The shared triton in BrHBr⁻

In BrHBr⁻, let x be the part of the nuclei's displacement that changes sign when the triton moves from one Br to the other, and y the accompanying part that does not, in mass-weighted units of 0.516 and 1.10 √u Å. In cm⁻¹, on the whole plane,

H = −63.3 ∂²/∂x² − 14 ∂²/∂y² + V(x) + 718(y − x²)², V = 321.5x² + 97.3x⁴.

The surface was fitted to CCSD(T)/def2-TZVPPD energies near the valley, for |x| ≤ 1.25 (rms error 9 cm⁻¹); the rounded numbers define H. With other modes frozen and an approximate barrier, its splittings can be far from the molecule's. Bound the lowest levels that are even and odd in x, E₀ and E₁, and δ = E₁ − E₀. All claims are about this model, not about experiment.

Bounds, including intermediate ones and derived ones, are rounded outwards (lower ones down, upper ones up). Percentages and values of δ come from the printed numbers.

The valley y = x² has one minimum, at the centre. At each x, the motion in y is an oscillator with ground energy √(14·718) ≥ 100.259. Replacing it by that number lowers H (Brattsev and Epstein's form of the Born–Oppenheimer bound). The remaining −63.3 d²/dx² + V has certified levels above 154.710 and 483.923, so E₀ and E₁ are at least 254.969 and 584.182.

The same oscillator state, f(x)exp(−a(y − x²)²/2) with a = √(718/14), gives Born and Huang's upper bounds. Its dependence on x adds 2·63.3·ax² ≤ 906.7x² to V, and the levels are at most 382.739 and 954.706. Holding the Gaussian at y = 0.14 instead turns V into 14.0728 + 120.46x² + 815.3x⁴, and gives 289.690 and 723.470.

For a convergent lower bound, set aside 0.1 of the spring as a fixed oscillator:

718(y − x²)² = 71.8(y − 0.14)² + 646.2S² − (71.8/0.9)(x² − 0.14)², S = y − 0.14 − (x² − 0.14)/0.9.

V plus the negative term is about −3944.064 + 869.504x² + 17.5222(x² − 15)². So H is two oscillators, with quanta 469.21 and 63.410, plus squares. Bazley and Fox's S² ≥ SPS, with P the projector on products of N states in x, of one parity, and L in y, and the like for the other square, leaves a finite matrix. The upper ends are Ritz values in (N + 1) × (L + 1) states. Past 8 × 6, each row is the tightest on E₀ of three sizes tried.

N × L | E₀ | E₁ | δ | time
3 × 2 | [−740, 305] | [−273, 691] | [−578, 1431] | 20 ms
4 × 3 | [251, 302] | [625, 675] | [323, 424] | 20 ms
6 × 4 | [270, 291] | [644, 671] | [353, 401] | 30 ms
8 × 6 | [280.4, 286.5] | [657.9, 665.6] | [371, 386] | 30 ms
8 × 11 | [284.50, 284.91] | [663.52, 663.72] | [378.61, 379.22] | 50 ms
8 × 19 | [284.7859, 284.7883] | [663.6624, 663.6644] | [378.8741, 378.8785] | 100 ms

This passes the adiabatic lower bound at 6 × 4. Relative to the zero-point energy 285, that bound is off by 10%, Born and Huang's by 34% and the fixed Gaussian's by 1.7%. For this model of BrHBr⁻ with a triton, the best bounds above give 378.8741 ≤ δ ≤ 378.8785. Differences of one-sided bounds are not bounds: the valley alone gives δ ≈ 329.213 (too low), Born and Huang's state gives δ ≈ 571.967 (too high) and the fixed Gaussian gives δ ≈ 433.78 (too high).

Gaps and ratios use the printed bounds unless stated. Intermediate decimals and uncertified values are each rounded from full precision.